Magnetization curves of an Ising model on the star lattice, with J₁, J₂, J₃ and J₅

The infinite star lattice has sites (0,−5), (−5,0), (5,0), (3,1), (1,3), (0,5), repeated with periods (4,4) and (−4,8), with metric R² = x² + xy + y². Each site has a spin σ = ±1, and H = Σ J σᵢσⱼ, counting each pair once, with couplings labelled by symmetry class.

class | R² | example | pairs per site
1 | 3 | (5,0) to (3,1) | 1
2 | 4 | (3,1) to (1,3) | 1/2
3 | 13 | (5,0) to (1,3) | 2
5 | 27 | (7,0) to (1,3) | 1

Bound the least energy per site E₀ at each magnetization M from 0 to 1, for (J₁, J₂, J₃, J₅) = (10, −4, 1, −1), (10, 7, 4, 1), (20, 15, 2, 1), (6, 3, 1, 1) and (8, 1, 3, 1).

With spatial averages M = ⟨σ⟩ and C = ⟨σᵢσⱼ⟩, the energy per site is E = J₁C₁ + (1/2)J₂C₂ + 2J₃C₃ + J₅C₅. An inequality that holds in every state of a small cluster can be averaged over all the cluster's symmetry images. That makes it a linear constraint on these moments in any configuration, periodic or not. Below, a, b, c, … are the values on a cluster's sites, in order, and brackets give the classes of their pairs. Coexisting domains of two structures attain the chord between their points (M, E). Kanamori's method proves a chord to be E₀ by writing E minus the chord as a sum of nonnegative terms.

For (10, −4, 1, −1), E = 10C₁ − 2C₂ + 2C₃ − C₅. A search of periodic cells suggests these structures, with moments (M, C₁, C₂, C₃, C₅):
I: σ = +1 only where x + y ≡ 0 mod 2 (6-site cell); (−1/3, −1/3, 1, −1/3, −1/3); E = −17/3
II: σ = −1 only where x ≡ 0 mod 2 (6-site cell); (1/3, −1/3, 1, −1/3, −1/3); E = −17/3
III: σ = +1 everywhere; (1, 1, 1, 1, 1); E = 9

On the triangle a (5,0), b (3,1), c (1,3) [ab in class 1; bc in 2; ac in 3], ⟨(a−b+c)²⟩ = 3 − 2C₁ − 2C₂ + 2C₃ ≥ 1, as the sum is odd, so L₁ = 1 − C₁ − C₂ + C₃ ≥ 0.
On the triangle a (7,0), b (3,1), c (1,3) [bc in 2; ab in 3; ac in 5], (a+b−c)² ≥ 1 gives L₂ = 1 − C₂ + C₃ − C₅ ≥ 0.
On (4,−1), (5,0), (3,1) [all pairs in class 1], (a+b+c)² ≥ 1 gives L₃ = 1 + 3C₁ ≥ 0.
Chord I–II is exact, as E + 17/3 = L₁ + L₂ + (11/3)L₃ ≥ 0.
On (5,0), (3,1) [in class 1], L₄ = ⟨(1−a)(1−b)⟩ = 1 − 2M + C₁ ≥ 0.
Chord II–III is exact, as E − (22M − 13) = L₁ + L₂ + 11L₄ ≥ 0.

So in a field, with energy E − hM, M = 1/3 for 0 < h < 22 and M = 1 for h > 22. A linear program at fixed M also bounds E₀, starting from the range that the one-site moment leaves each term alone (Fréchet's inequalities). The table gives its bound at the M of II as larger clusters are admitted, and the gap there, relative to the 20/3 by which II beats a random arrangement with the same M, which has E = 1.

M | 1/3 | gap
each term alone (Fréchet) | −7 | 20%
plus L on ≤ 3 sites | −17/3 | 0

For (10, 7, 4, 1), E = 10C₁ + (7/2)C₂ + 8C₃ + C₅. The candidates are:
IV: σ = −1 only where x + y ≡ 0, 3, 5 mod 8 (12-site cell); (0, −1/3, −1/3, −1/3, 1); E = −37/6
V: σ = −1 only where x ≡ 0, 3, 5, 8 mod 12 (18-site cell); (1/9, −1/3, 1/9, −1/3, 1/9); E = −11/2
II: M = 1/3, E = −17/6
VI: σ = −1 only at (−1,−3), (4,−3), (7,0), (−4,3), (1,3), (1,8), with periods (8,8), (−8,16) (24-site cell); (1/2, 0, 0, 0, 1); E = 1
VII: σ = −1 only where x ≡ 1 mod 6 (18-site cell); (5/9, 1/9, 1/9, 1/9, 5/9); E = 53/18
VIII: σ = −1 only where 2x + y ≡ 2 mod 6 (6-site cell); (2/3, 1/3, 1/3, 1/3, 1/3); E = 15/2
III: M = 1, E = 45/2

On (4,−1), (5,0), (1,3) [ab in 1; ac, bc in 3], (a+b+c)² ≥ 1 gives L₅ = 1 + C₁ + 2C₃ ≥ 0.
On a (4,−1), b (5,0), c (3,1), d (1,3) [ab, ac, bc in 1; cd in 2; ad, bd in 3], ⟨(a+b+c+d−1)²⟩ = 5 − 8M + 6C₁ + 2C₂ + 4C₃ ≥ 1, so L₆ = 2 − 4M + 3C₁ + C₂ + 2C₃ ≥ 0.
On a (4,−1), b (5,0), c (7,0), d (3,1), e (1,3) [ab, ad, bd in 1; bc, de in 2; ac, ae, be, cd in 3; ce in 5], ⟨(a+b+c+d+e)²⟩ = 5 + 6C₁ + 4C₂ + 8C₃ + 2C₅ ≥ 1, so L₇ = 2 + 3C₁ + 2C₂ + 4C₃ + C₅ ≥ 0.
Chord IV–V is exact, as E − (6M − 37/6) = (2/3)L₃ + (1/2)L₅ + (3/2)L₆ + L₇ ≥ 0.
On a (4,−3), b (4,−1), c (5,0), d (7,0), e (3,1), f (1,3) [bc, be, ce in 1; ab, cd, ef in 2; ac, ae, bd, bf, cf, de in 3; ad, af, df in 5], ⟨(a+b+c+d+e+f−1)²⟩ = 7 − 12M + 6C₁ + 6C₂ + 12C₃ + 6C₅ ≥ 1, so L₈ = 1 − 2M + C₁ + C₂ + 2C₃ + C₅ ≥ 0.
Chord V–II is exact, as E − (12M − 41/6) = (1/3)L₃ + (1/2)L₅ + (5/2)L₆ + L₈ ≥ 0.
On the sites of L₇, ⟨(a+b+c+d+e−2)²⟩ = 9 − 20M + 6C₁ + 4C₂ + 8C₃ + 2C₅ ≥ 1, so L₉ = 4 − 10M + 3C₁ + 2C₂ + 4C₃ + C₅ ≥ 0.
Chord II–VI is exact, as E − (23M − 21/2) = (1/3)L₂ + (5/2)L₄ + (7/6)L₆ + (4/3)L₉ ≥ 0.
On (5,0), (1,3) [in class 3], L₁₀ = ⟨(1−a)(1−b)⟩ = 1 − 2M + C₃ ≥ 0.
On (3,1), (1,3) [in class 2], L₁₁ = ⟨(1−a)(1−b)⟩ = 1 − 2M + C₂ ≥ 0.
Chord VI–VII is exact, as E − (35M − 33/2) = 7L₄ + L₉ + 4L₁₀ + (3/2)L₁₁ ≥ 0.
On the sites of L₈, ⟨(a+b+c+d+e+f−3)²⟩ = 15 − 36M + 6C₁ + 6C₂ + 12C₃ + 6C₅ ≥ 1, so L₁₂ = 7 − 18M + 3C₁ + 3C₂ + 6C₃ + 3C₅ ≥ 0.
Chord VII–VIII is exact, as E − (41M − 119/6) = 9L₄ + 6L₁₀ + (5/2)L₁₁ + (1/3)L₁₂ ≥ 0.
On (7,0), (1,3) [in class 5], L₁₃ = ⟨(1−a)(1−b)⟩ = 1 − 2M + C₅ ≥ 0.
Chord VIII–III is exact, as E − (45M − 45/2) = 10L₄ + 8L₁₀ + (7/2)L₁₁ + L₁₃ ≥ 0.
So M = 0 for 0 < h < 6, M = 1/9 for 6 < h < 12, M = 1/3 for 12 < h < 23, M = 1/2 for 23 < h < 35, M = 5/9 for 35 < h < 41, M = 2/3 for 41 < h < 45 and M = 1 for h > 45. At M = 0 the linear program's bound, with Fréchet's inequalities always kept, drops from −37/6 to −15/2 without L₃ and −41/6 without L₇. No other single L matters there.

For (20, 15, 2, 1), E = 20C₁ + (15/2)C₂ + 4C₃ + C₅. The candidates are:
IX: σ = −1 only where 2x + y ≡ 1, 2 mod 6 (6-site cell); (0, −1/3, −1, 1/3, −1/3); E = −79/6
X: σ = −1 only at (3,−4), (4,−3), (−3,−1), (5,0), (−4,3), (1,3), (−3,4), (0,7), with periods (12,0), (0,12) (18-site cell); (1/9, −1/3, −7/9, 1/9, 1/9); E = −215/18
XI: σ = −1 only where y ≡ 3 mod 4 (6-site cell); (1/3, −1/3, −1/3, 1/3, −1/3); E = −49/6
VII: M = 5/9, E = 73/18
VIII: M = 2/3, E = 65/6
III: M = 1, E = 65/2

Chord IX–X is exact, as E − (11M − 79/6) = (17/3)L₃ + L₇ + (11/2)L₁₁ ≥ 0.
Chord X–XI is exact, as E − (17M − 83/6) = (16/3)L₃ + L₆ + L₈ + (11/2)L₁₁ ≥ 0.
Chord XI–VII is exact, as E − (55M − 53/2) = 17L₄ + L₉ + (11/2)L₁₁ ≥ 0.
Chord VII–VIII is exact, as E − (61M − 179/6) = 19L₄ + 2L₁₀ + (13/2)L₁₁ + (1/3)L₁₂ ≥ 0.
Chord VIII–III is exact, as E − (65M − 65/2) = 20L₄ + 4L₁₀ + (15/2)L₁₁ + L₁₃ ≥ 0.
So M = 0 for 0 < h < 11, M = 1/9 for 11 < h < 17, M = 1/3 for 17 < h < 55, M = 5/9 for 55 < h < 61, M = 2/3 for 61 < h < 65 and M = 1 for h > 65. At M = 0 the linear program's bound drops from −79/6 to −49/2 without L₃ and −83/6 without L₇. No other single L matters there.

For (6, 3, 1, 1), E = 6C₁ + (3/2)C₂ + 2C₃ + C₅. The candidates are:
IX: M = 0, E = −19/6
XI: M = 1/3, E = −13/6
VIII: M = 2/3, E = 7/2
III: M = 1, E = 21/2

Chord IX–XI is exact, as E − (3M − 19/6) = (5/3)L₃ + L₈ + (1/2)L₁₁ ≥ 0.
Chord XI–VIII is exact, as E − (17M − 47/6) = 5L₄ + (1/2)L₁₁ + (1/3)L₁₂ ≥ 0.
Chord VIII–III is exact, as E − (21M − 21/2) = 6L₄ + 2L₁₀ + (3/2)L₁₁ + L₁₃ ≥ 0.
So M = 0 for 0 < h < 3, M = 1/3 for 3 < h < 17, M = 2/3 for 17 < h < 21 and M = 1 for h > 21.

For (8, 1, 3, 1), E = 8C₁ + (1/2)C₂ + 6C₃ + C₅. The candidates are:
XII: σ = −1 only where 4x − y ≡ 5, 7, 11 mod 12 (6-site cell); (0, −1/3, 1/3, −1/3, −1/3); E = −29/6
II: M = 1/3, E = −9/2
VIII: M = 2/3, E = 31/6
III: M = 1, E = 31/2

On (4,−3), (7,0), (1,3) [all pairs in class 5], (a+b+c)² ≥ 1 gives L₁₄ = 1 + 3C₅ ≥ 0.
Chord XII–II is exact, as E − (M − 29/6) = (5/3)L₃ + (5/2)L₅ + (1/2)L₈ + (1/6)L₁₄ ≥ 0.
Chord II–VIII is exact, as E − (29M − 85/6) = (15/2)L₄ + 5L₁₀ + (1/6)L₁₂ + (1/2)L₁₃ ≥ 0.
Chord VIII–III is exact, as E − (31M − 31/2) = 8L₄ + 6L₁₀ + (1/2)L₁₁ + L₁₃ ≥ 0.
So M = 0 for 0 < h < 1, M = 1/3 for 1 < h < 29, M = 2/3 for 29 < h < 31 and M = 1 for h > 31.

The searches whose results were kept took 0.02 s, with candidate clusters and inequalities already listed.